One electron in H₄³⁺, with neighbouring nuclei 1.65 bohr apart

Nuclei of charges 1, 1, 1 and 1 are fixed in that order on a line, 1.65 bohr apart. In atomic units and in the continuum, an electron has h = −∇²/2 − Σ Zₖ/rₖ. Bound its lowest level E.

Final and intermediate bounds are rounded outwards (lower ones down, upper ones up), with their coefficients and those of P rounded in the safe direction. Gaps come from the printed bounds.

1. The united atom. With kinetic shares 1/4, 1/4, 1/4, 1/4, h is an average of atoms of charge 4, so E ≥ −4²/2 = −8.

2. One function on each nucleus. With K = (κ² − ∇²)/2, each 1/rₖ is K/κ on e^(−κrₖ) and at most K/(2κ) on its K-orthogonal complement (Coulomb Sturmians). In K's inner product their normalized overlap is S = (1 + κd)e^(−κd) at distance d. So h's nth level is at least −κ²/2 if Σ Zₖ + λₙ ≤ 2κ, where λₙ is the nth largest eigenvalue of SₖₗZₗ.
At κ = 2.57, S is at most 0.0755 (d = 1.65), 0.0020 (d = 3.3) and 0.0001 (d = 4.95), and λ₁ is at most the largest row sum with the weights 0.63, 1, 1, 0.63:
nuclei 1 and 4: 1 + (0.0755 + 0.0020 + 0.63·0.0001)/0.63 ≤ 1.124
nuclei 2 and 3: 1 + 1.63·0.0755 + 0.63·0.0020 ≤ 1.125
As 4 + 1.125 ≤ 2·2.57, E ≥ −2.57²/2 ≥ −3.303.

3. Sharing between pairs of nuclei. Take a charge 1 from each end of 1–3, 2–4, and share the kinetic energy in proportion to charge. That makes h an average of diatomics h′ with charges 2 and 2. Let R be a diatomic's length, and r₁ and r₂ the distances to its ends. Put ξ = (r₁ + r₂)/R, η = (r₂ − r₁)/R, x = η² and ψ = (ξ + c)^σ·e^(−pξ)P(x), with σ = 4R/(2p) − 1. Then h′ψ/ψ + 2p²/R² = (GP/P − f)/(2r₁r₂), where y = 1/(ξ + c),
f = σ[2pc + σ + 1 − 2(p(c² − 1) + cσ)y + (σ − 1)(c² − 1)y²] and GP = (1 − x)(p²P − 2P′ − 4xP″) + 4xP′.
By Barta's inequality, P > 0 and GP ≥ P·max f prove that h′ is at least −2p²/R². P comes from the power series, and a polynomial is nonnegative on [0, 1] if its coefficients' running sums are.
R = 3.3, p = 3.8: σ = 13.2/7.6 − 1 ≈ 0.73684, and c = 0.9 gives f ≤ 6.320 + 0.087y + 0.037y² ≤ 6.377 for 0 < y ≤ 1/1.9. P = 1 + 4.03x + 3.51x² + 1.34x³ + 0.29x⁴ has GP − 6.377P = 0.003 + 0.11389x + 0.10793x² + 0.16002x³ + 3.86867x⁴ − 4.1876x⁵, with running sums 0.003, 0.11689, 0.22482, 0.38484, 4.25351, 0.06591. So h′ ≥ −2·3.8²/3.3² ≥ −2.652.
Hence E ≥ −2.652.

4. A trial state. Put (2 + s)e^(−s) at nucleus 2, with s = 1.6r. Its kinetic energy is (7/26)·1.6², and its potential is 1.6·v(s), with v = 1/s − (1/s + 33/26 + 7s/13 + s²/13)e^(−2s).
Charge 1 at the centre: v = 19/26.
Charge 2 at distance 1.65: s = 2.64 and v ≥ 0.36042.
Charge 1 at distance 3.3: s = 5.28 and v ≥ 0.18922.
So E ≤ (7/26)·1.6² − 1.6·(19/26 + 2·0.36042 + 0.18922) ≤ −1.936.

Result: −2.652 ≤ E ≤ −1.936. Relative to the trial state's total binding, 1.936, the gaps are 313% (united atom), 70.6% (Sturmians) and 37.0% (pairs of nuclei). A Gaussian basis gives −2.078 (uncertified), 0.574 above the lower bound and 0.142 below the upper. The nuclei repel by 3/1.65 + 2/3.3 + 1/4.95 ≥ 2.626, so the total is at least −0.026, above the −1/2 of separated nuclei.

Second case. Nuclei of charges 1, 1, 1 and 1 are fixed in that order on a line, 2 bohr apart.

1. The united atom. As in the last case.

2. One function on each nucleus.
At κ = 2.54, S is at most 0.0379 (d = 2), 0.0005 (d = 4) and 0.0001 (d = 6), and λ₁ is at most the largest row sum with the weights 0.62, 1, 1, 0.62:
nuclei 1 and 4: 1 + (0.0379 + 0.0005 + 0.62·0.0001)/0.62 ≤ 1.063
nuclei 2 and 3: 1 + 1.62·0.0379 + 0.62·0.0005 ≤ 1.062
As 4 + 1.063 ≤ 2·2.54, E ≥ −2.54²/2 ≥ −3.226.

3. Sharing between pairs of nuclei. Take a charge 1 from each end of 1–3, 2–4, and share the kinetic energy in proportion to charge. That makes h an average of diatomics h′ with charges 2 and 2.
R = 4, p = 4.51: σ = 16/9.02 − 1 ≈ 0.77384, and c = 0.9 gives f ≤ 7.655 + 0.249y + 0.034y² ≤ 7.796 for 0 < y ≤ 1/1.9. P = 1 + 6.272x + 7.997x² + 4.422x³ + 1.402x⁴ has GP − 7.796P = 0.0001 + 0.0044952x + 0.0220605x² + 0.0222305x³ + 28.586906x⁴ − 28.5168202x⁵, with running sums 0.0001, 0.0045952, 0.0266557, 0.0488862, 28.6357922, 0.118972. So h′ ≥ −2·4.51²/4² ≥ −2.543.
Hence E ≥ −2.543.

4. A trial state. Put (2 + s)e^(−s) at nucleus 2, with s = 1.5r. Its kinetic energy is (7/26)·1.5², and its potential is 1.5·v(s), with v = 1/s − (1/s + 33/26 + 7s/13 + s²/13)e^(−2s).
Charge 1 at the centre: v = 19/26.
Charge 2 at distance 2: s = 3 and v ≥ 0.32364.
Charge 1 at distance 4: s = 6 and v ≥ 0.16662.
So E ≤ (7/26)·1.5² − 1.5·(19/26 + 2·0.32364 + 0.16662) ≤ −1.711.

Result: −2.543 ≤ E ≤ −1.711. Relative to the trial state's total binding, 1.711, the gaps are 368% (united atom), 88.5% (Sturmians) and 48.6% (pairs of nuclei). A Gaussian basis gives −1.831 (uncertified). The nuclei repel by 3/2 + 2/4 + 1/6 ≥ 2.166, so the total is at least −0.377, above the −1/2 of separated nuclei.

Third case. Nuclei of charges 1, 1, 1 and 1 are fixed in that order on a line, 3 bohr apart.

1. The united atom. As in the last case.

2. One function on each nucleus.
At κ = 2.51, S is at most 0.0046 (d = 3), 0.0001 (d = 6) and 0.0001 (d = 9), and λ₁ is at most the largest row sum with the weights 0.62, 1, 1, 0.62:
nuclei 1 and 4: 1 + (0.0046 + 0.0001 + 0.62·0.0001)/0.62 ≤ 1.008
nuclei 2 and 3: 1 + 1.62·0.0046 + 0.62·0.0001 ≤ 1.008
As 4 + 1.008 ≤ 2·2.51, E ≥ −2.51²/2 ≥ −3.151.

3. A ball around each nucleus. For any vector field F, −∇² ≥ div F − F². Take F outward, of size Z(1 − x²) with x = r/a, in disjoint balls of radius a, and zero outside. In a ball that leaves the potential −W, with W ≤ Z²(1 − x²)²/2 + 2Zx/a + Σ Zₖ/(dₖ − ax), summed over the other nuclei at distances dₖ. That sum is convex, so it lies below its chord. The resulting quartic is convex for x ≥ 0.6, and below that x² − x⁴/2 ≥ 0.82x². Outside the balls the attraction is harmonic, so it peaks on a surface, where it's below W. Hence E ≥ −max W.
Nuclei 1 and 4, a = 1.5: the chord runs from 1/3 + 1/6 + 1/9 ≤ 0.6112 to 1/1.5 + 1/4.5 + 1/7.5 ≤ 1.023, so
W ≤ 1.1112 + 1.746x − x² + x⁴/2 ≤ max(1.1112 + 0.6·1.746 − 0.36·0.82, 2.3572) ≤ 2.358.
Nuclei 2 and 3, a = 1.5: the chord runs from 2/3 + 1/6 ≤ 0.8334 to 2/1.5 + 1/4.5 ≤ 1.556, so
W ≤ 1.3334 + 2.056x − x² + x⁴/2 ≤ max(1.3334 + 0.6·2.056 − 0.36·0.82, 2.8894) ≤ 2.890.
So E ≥ −2.89.

4. A trial state. Put e^(−s) at nucleus 2, with s = r. Its kinetic energy is (1/2)·1², and its potential is 1·v(s), with v = 1/s − (1/s + 1)e^(−2s).
Charge 1 at the centre: v = 1.
Charge 2 at distance 3: s = 3 and v ≥ 0.33002.
Charge 1 at distance 6: s = 6 and v ≥ 0.16665.
So E ≤ (1/2)·1² − (1 + 2·0.33002 + 0.16665) ≤ −1.326.

Result: −2.89 ≤ E ≤ −1.326. Relative to the trial state's total binding, 1.326, the gaps are 503% (united atom), 138% (Sturmians) and 118% (balls). A Gaussian basis gives −1.399 (uncertified). The nuclei repel by 3/3 + 2/6 + 1/9 ≥ 1.444, so the total is at least −1.446, which doesn't exclude binding below −1/2.